Freezing one spin at a time: a lower bound for a C₁₄H₁₄ dication with one hexagon in the Hubbard model

The neutral parent is C₁₄H₁₄, with the SMILES [CH2]C1=CC(=C)C(=CC=C)C([CH2])=C1C=C. Its 14 carbons, numbered in that order, have one π orbital each, and the 14 bonds are 1–2–3–4–5, 6–7–8–9, 10–11, 12–13–14, 2–12, 4–6, 6–10 and 10–12. The Hamiltonian is H = −t Σ hᵢⱼ + U Σ nᵢ↑nᵢ↓, where hᵢⱼ = Σσ (c†ᵢσ cⱼσ + h.c.) hops along a bond. Here t = 1 and U = 6, so energies are in units of t.

We bound E₀, the lowest energy of this finite lattice model with 12 π electrons, from below using only 14×14 matrices.

Bounds are rounded outwards (lower ones down, upper ones up), unless marked “about”. Gaps and percentages come from the printed numbers.

The Hückel levels are ±2.398, ±1.772, ±1.527, ±1.272, ±1, ±0.402 and 0 (twice), so 12 free electrons close a shell below a gap of 0.402. Minimizing the one-body part and the interaction separately gives about −16.74. From above, the best determinant found, with Sᶻ = 1, gives −6.412 and a matrix-product state of bond dimension 200 gives E₀ ≤ −8.477, a correlation energy of 2.065.

Every multiplet has a state with six electrons of each spin. Write H = H↑ + H↓, where H↑ has the up spins' one-body terms and half of the interaction. The down electrons don't move in H↑ (a Falicov–Kimball model), so its minimum is found by freezing them on six atoms, raising those by 3, and filling the lowest six levels. H↓ has the same minimum. There are 3,003 patterns, and all were bounded in interval arithmetic in 0.3 s. These are the lowest eight and the highest two. A bond is cut if just one of its ends holds a frozen electron.

frozen on | equivalent patterns | bonds cut | moving electrons there | energy ≥
{1, 3, 5, 11, 12, 14} | 1 | 9 | 0.49 | −5.2472
{1, 3, 5, 8, 11, 14} | 1 | 8 | 0.44 | −5.2445
{1, 3, 5, 6, 11, 14} | 1 | 9 | 0.47 | −5.2391
{1, 3, 5, 9, 11, 14} | 1 | 7 | 0.42 | −5.2143
{1, 3, 7, 9, 11, 14} | 1 | 8 | 0.44 | −5.1545
{1, 5, 8, 11, 12, 14} | 1 | 9 | 0.48 | −5.1285
{1, 3, 5, 7, 9, 14} | 1 | 8 | 0.45 | −5.1236
{1, 5, 6, 11, 12, 14} | 1 | 10 | 0.51 | −5.1233
{2, 4, 7, 8, 10, 13} | 1 | 13 | 0.77 | −3.4210
{2, 4, 6, 8, 10, 13} | 1 | 12 | 0.79 | −3.3031

With {1, 3, 5, 11, 12, 14} frozen, the filled levels are −2.023, −1.319, −0.892, −0.631, −0.303 and −0.080, and the next is 1.032. Before rounding, the filled levels add up to the table's first energy, so E₀ ≥ 2×(−5.2472) = −10.4944. That closes 76% of the distance from −16.74 to the upper bound and leaves 98% of the correlation energy.

Nothing yet makes the frozen and the moving electrons share one density, as the two spins do at Sᶻ = 0 in any multiplet. Adding Σ wᵢ(nᵢ↑ − nᵢ↓) to H↑ and subtracting it from H↓ leaves H unchanged, and keeps the halves mirror images. A moving electron now pays wᵢ and a frozen one −wᵢ. The table gives densities per spin and atom for the pattern above, each rounded on its own, and tuned values of w, with w₁ = 0.

atom | frozen | moving | trial state | w
1 | 1 | 0.06 | 0.45 | 0
2 | 0 | 0.83 | 0.42 | 0.21
3 | 1 | 0.10 | 0.41 | 0.09
4 | 0 | 0.76 | 0.40 | 0.21
5 | 1 | 0.05 | 0.44 | 0
6 | 0 | 0.46 | 0.41 | 0.18
7 | 0 | 0.68 | 0.42 | 0.11
8 | 0 | 0.49 | 0.46 | 0.13
9 | 0 | 0.66 | 0.47 | 0.02
10 | 0 | 0.75 | 0.41 | 0.2
11 | 1 | 0.05 | 0.44 | 0
12 | 1 | 0.14 | 0.37 | 0.19
13 | 0 | 0.87 | 0.44 | 0.13
14 | 1 | 0.07 | 0.46 | 0.03

lowest patterns now | bonds cut | filled levels' sum ≥ | Σw over the pattern | energy ≥
{4, 5, 7, 10, 12, 14} | 9 | −3.9784 | 0.74 | −4.7184
{6, 7, 9, 11, 12, 14} | 9 | −4.1861 | 0.53 | −4.7161
{4, 5, 9, 10, 12, 14} | 8 | −4.0656 | 0.65 | −4.7156
{6, 8, 9, 10, 12, 14} | 7 | −3.9652 | 0.75 | −4.7152
{1, 3, 4, 9, 10, 12} | 9 | −4.0051 | 0.71 | −4.7151
{1, 2, 6, 10, 13, 14} | 7 | −3.9638 | 0.75 | −4.7138

So E₀ ≥ 2×(−4.7184) = −9.4368, and the gap shrinks by 52%, to 46% of the correlation energy. For other U and electron numbers N the same steps give:

U | N | a lowest pattern at w = 0 | bonds cut | E₀ ≥ | with tuned w | E₀ ≤ (determinant)
−4 | 12 | {2, 4, 7, 9, 10, 13} | 14 | −33.136 | −32.609 | −30.448
0.5 | 12 | {1, 3, 5, 11, 12, 14} | 9 | −15.799 | −15.513 | −15.409
2 | 12 | {1, 3, 5, 11, 12, 14} | 9 | −13.596 | −12.781 | −11.588
4 | 12 | {1, 3, 5, 11, 12, 14} | 9 | −11.700 | −10.661 | −8.159
8 | 12 | {1, 3, 5, 8, 11, 14} | 8 | −9.764 | −8.718 | −5.493
16 | 12 | {1, 3, 5, 9, 11, 14} | 7 | −8.542 | −7.600 | −4.471
6 | 10 | {1, 5, 9, 11, 14} | 5 | −12.702 | −11.128 | −7.945
6 | 14 | {1, 2, 4, 7, 9, 10, 13} | 13 | −6.812 | −6.812 | −4.496